Lowest level of an undecomino with repulsive walls

· · · · A
· · · · B
C · D E F
G H I J ·
K · · · ·

In the union of these 11 unit squares, a particle has the energy ∫|∇ψ|² + ∮αψ², so that ∂ψ/∂n + αψ = 0 on the boundary. Here α = 1 on every wall. Bound the lowest eigenvalue λ, in the continuum. How does λ respond to a change of one wall?

Bounds are rounded outwards (lower ones down, upper ones up). Gaps come from the printed bounds.

A constant ψ gives λ ≤ (1×22)/11 = 2. Along a straight run of squares, the energy per unit probability is at least the lowest level of an interval with the same length and end coefficients.

direction | runs | length | α at the ends | level ≥
along x | A, B, C, K | 1 | 1, 1 | 1.707
along x | DEF | 3 | 1, 1 | 0.434
along x | GHIJ | 4 | 1, 1 | 0.289
along y | ABF, CGK | 3 | 1, 1 | 0.434
along y | DI, EJ | 2 | 1, 1 | 0.740
along y | H | 1 | 1, 1 | 1.707

No square's two runs are cheaper than G's, so slicing gives λ ≥ 0.723.

From above, try a piecewise bilinear ψ with these corner values:

 ·  ·  ·  ·  2  2
 ·  ·  ·  ·  4  4
 2  2  8 13 10  7
 4  6 13 20 13  5
 4  6 11 13  8  ·
 2  2  ·  ·  ·  ·

Summed over A to K, ∫|∇ψ|² = (24 + 144 + 64 + 436 + 316 + 208 + 24 + 226 + 268 + 436 + 64)/6 = 1105/3 and ∫ψ² = (336 + 1476 + 472 + 6778 + 7210 + 2854 + 912 + 3028 + 7438 + 6778 + 472)/36 = 18877/18. The integral of ψ² is 1201 where α = 1. So λ ≤ 28248/18877 ≤ 1.497.

Hersch's method gives each shared edge its own number p, and adds p∫ψ² over that edge to the energy on one side and −p∫ψ² on the other, which changes nothing in total. Each square then separates into intervals with these Robin coefficients at their ends (α at walls), and λ is at least the lowest square's level. The table gives each interval's two coefficients and its ground state, with rounded constants and coordinates measured within the square, and adds up the exact levels, each rounded down.

square | x ends: ground state | y ends: ground state | level ≥
A | (1, 1): cos(1.31x − 0.65) | (−0.702, 1): sinh(0.607(1−y) + 0.70) | 1.707 − 0.369 = 1.338
B | (1, 1): cos(1.31x − 0.65) | (−0.634, 0.702): sinh(0.607(1−y) + 1.3) | 1.707 − 0.369 = 1.338
C | (1, 1): cos(1.31x − 0.65) | (−0.702, 1): sinh(0.607(1−y) + 0.70) | 1.707 − 0.369 = 1.338
D | (1, −0.02): cos(0.845x − 0.87) | (−0.09, 1): cos(0.789y + 0.11) | 0.714 + 0.622 = 1.336
E | (0.02, 0.544): cos(0.694x − 0.029) | (0.094, 1): cos(0.925y − 0.10) | 0.481 + 0.856 = 1.337
F | (−0.544, 1): sinh(0.276(1−x) + 0.28) | (1, 0.634): cos(1.19y − 0.70) | −0.077 + 1.413 = 1.336
G | (1, −0.451): sin(0.288x + 0.28) | (0.702, 0.702): cos(1.12y − 0.56) | 0.082 + 1.254 = 1.336
H | (0.451, −0.557): cosh(0.608x + 0.95) | (1, 1): cos(1.31y − 0.65) | −0.370 + 1.707 = 1.337
I | (0.557, 0.016): cos(0.697x − 0.67) | (1, 0.09): cos(0.923y − 0.83) | 0.485 + 0.851 = 1.336
J | (−0.016, 1): cos(0.848x + 0.019) | (1, −0.094): cos(0.786y − 0.90) | 0.719 + 0.617 = 1.336
K | (1, 1): cos(1.31x − 0.65) | (1, −0.702): sinh(0.607y + 0.70) | 1.707 − 0.369 = 1.338

Hence λ ≥ 1.336, set by D, F, G, I and J. Subdividing tightens this. Each row below uses the optimal p on its grid for the lower bound, and Rayleigh–Ritz with piecewise biquadratic functions for the upper one. Graded parts grow as 1:3:5:… from both ends.

parts per side | numbers p | functions | lower | upper | gap/upper | time
1 | 11 | 67 | 1.337 | 1.357 | 1.5% | 7 ms
2 equal | 66 | 221 | 1.3475 | 1.3549 | 0.55% | 20 ms
4 graded | 308 | 793 | 1.3519 | 1.3541 | 0.16% | 30 ms
8 graded | 1320 | 2993 | 1.35339 | 1.35397 | 0.043% | 0.1 s
16 graded | 5456 | 11617 | 1.35380 | 1.35395 | 0.011% | 0.5 s

With a single wall changed, the same two methods give these enclosures of λ, for seven of the 14 walls.

wall | α | lower | upper
top of C | 1 → 0 | 1.341 | 1.343
right of K | 1 → 0 | 1.328 | 1.330
right of ABF | 1 → 0 | 1.069 | 1.071
right of J | 1 → 0 | 1.198 | 1.199
top of H | 1 → 0 | 1.243 | 1.245
left of CGK | 1 → 0 | 1.092 | 1.093
left of D | 1 → 0 | 1.198 | 1.199